Hydrogen in a spherical cavity with a Robin wall: local-energy bounds

In atomic units, H = −½∇² − 1/r acts in the 3D continuum region r < 1.5, with ∂ψ/∂r = ½ψ at r = 1.5. Bound E, the lowest level with ℓ = 0, from both sides. Levels are counted within that sector.

Bounds are rounded outwards (lower ones down, upper ones up). Gaps come from the printed numbers.

Put r = 1.5x and write the radial function as f(x). On 0 < x < 1,
  Hf = [−2x f″ − 4f′ − 6f]/(9x).
The boundary condition is f′(1) = (3/4)f(1). If f > 0 inside, E lies between the extremes of the local energy e = Hf/f (Barta). For e to stay finite, f needs f′(0) = −(3/2)f(0) (the cusp).

For f = a₀ + a₁x + a₂x² that means 3a₀ + 2a₁ = 0 and 3a₀ − a₁ − 5a₂ = 0, so f = 10 − 15x + 9x². Then e = (−2 − 6x)/(10 − 15x + 9x²), which is least at x = 1 and greatest at x = 0, so −2 ≤ E ≤ −0.2.

Degree 4 allows:
  f = 6 − 9x + 12x² − 8x³ + 3x⁴,
  f′ = −9 + 24x − 24x² + 12x³,
  f″ = 24 − 48x + 36x²,
  9x·Hf = −90x + 120x² − 72x³ − 18x⁴,
  e = (−30 + 40x − 24x² − 6x³)/(18 − 27x + 36x² − 24x³ + 9x⁴).
Expand both polynomials in x^j(1 − x)^(4 − j):
j | numerator | denominator | ratio
0 | −30 | 18 | −1.667
1 | −80 | 45 | −1.778
2 | −84 | 63 | −1.333
3 | −54 | 39 | −1.385
4 | −20 | 12 | −1.667
The denominators are positive, so f has no other zero and e is a weighted mean of the ratios. Rows 1 and 2 prove −1.778 ≤ E ≤ −1.333. Subdivision sharpens that to −1.679 ≤ E ≤ −1.478, with e least near x = 0.09.

Degree 7 does better:
  f = 368 − 552x + 705x² − 496x³ + 313x⁴ − 130x⁵ + 41x⁶ − 5x⁷,
  f′ = −552 + 1410x − 1488x² + 1252x³ − 650x⁴ + 246x⁵ − 35x⁶,
  f″ = 1410 − 2976x + 3756x² − 2600x³ + 1230x⁴ − 210x⁵,
  9x·Hf = −5148x + 7674x² − 9544x³ + 5922x⁴ − 2664x⁵ + 314x⁶ + 30x⁷,
  e = (−5148 + 7674x − 9544x² + 5922x³ − 2664x⁴ + 314x⁵ + 30x⁶)/(3312 − 4968x + 6345x² − 4464x³ + 2817x⁴ − 1170x⁵ + 369x⁶ − 45x⁷).
Expand both polynomials in x^j(1 − x)^(7 − j):
j | numerator | denominator | ratio
0 | −5148 | 3312 | −1.55435
1 | −28362 | 18216 | −1.55698
2 | −71608 | 46089 | −1.55369
3 | −106868 | 68661 | −1.55646
4 | −101116 | 64971 | −1.55633
5 | −60584 | 38979 | −1.55427
6 | −21358 | 13725 | −1.55614
7 | −3416 | 2196 | −1.55556
Rows 1 and 2, rounded outwards, prove −1.55699 ≤ E ≤ −1.55368. Subdivision sharpens that to −1.55566 ≤ E ≤ −1.55434, with e least near x = 0.94.

The next level in the sector is Δ ≈ 3.69 higher. Polynomials fitted to flatten e about a numerical solution's energy, checked exactly, give:
degree | lower | upper | gap/Δ | seconds
4 | −1.594 | −1.513 | 0.022 | 0.006
6 | −1.5562 | −1.5549 | 3.5e-4 | 0.009
8 | −1.555576 | −1.555564 | 3.3e-6 | 0.01
10 | −1.555570151 | −1.555570094 | 1.5e-8 | 0.02

At E ≈ −1.5556 the eigenfunction's series begins 1 − 1.5x + 1.92x² − 1.35x³ + 0.874x⁴ − 0.403x⁵, and f/368 begins 1 − 1.5x + 1.92x² − 1.35x³ + 0.851x⁴ − 0.353x⁵. The printed f of degree 7 has ⟨r⟩ ≈ 1.121, against 1.121 for the eigenfunction (both uncertified). Its bounds are 3.6e-4 Δ apart, while its mean energy agrees with E to 1e-8 Δ.

The sector's lowest level of H + gr² is concave in g, with slope ⟨r²⟩. Local-energy bounds put it above −1.542045 at g = 0.01, above −1.569115 at g = −0.01 and below −1.555570 at g = 0. The two chords give 1.3525 ≤ ⟨r²⟩ ≤ 1.3545.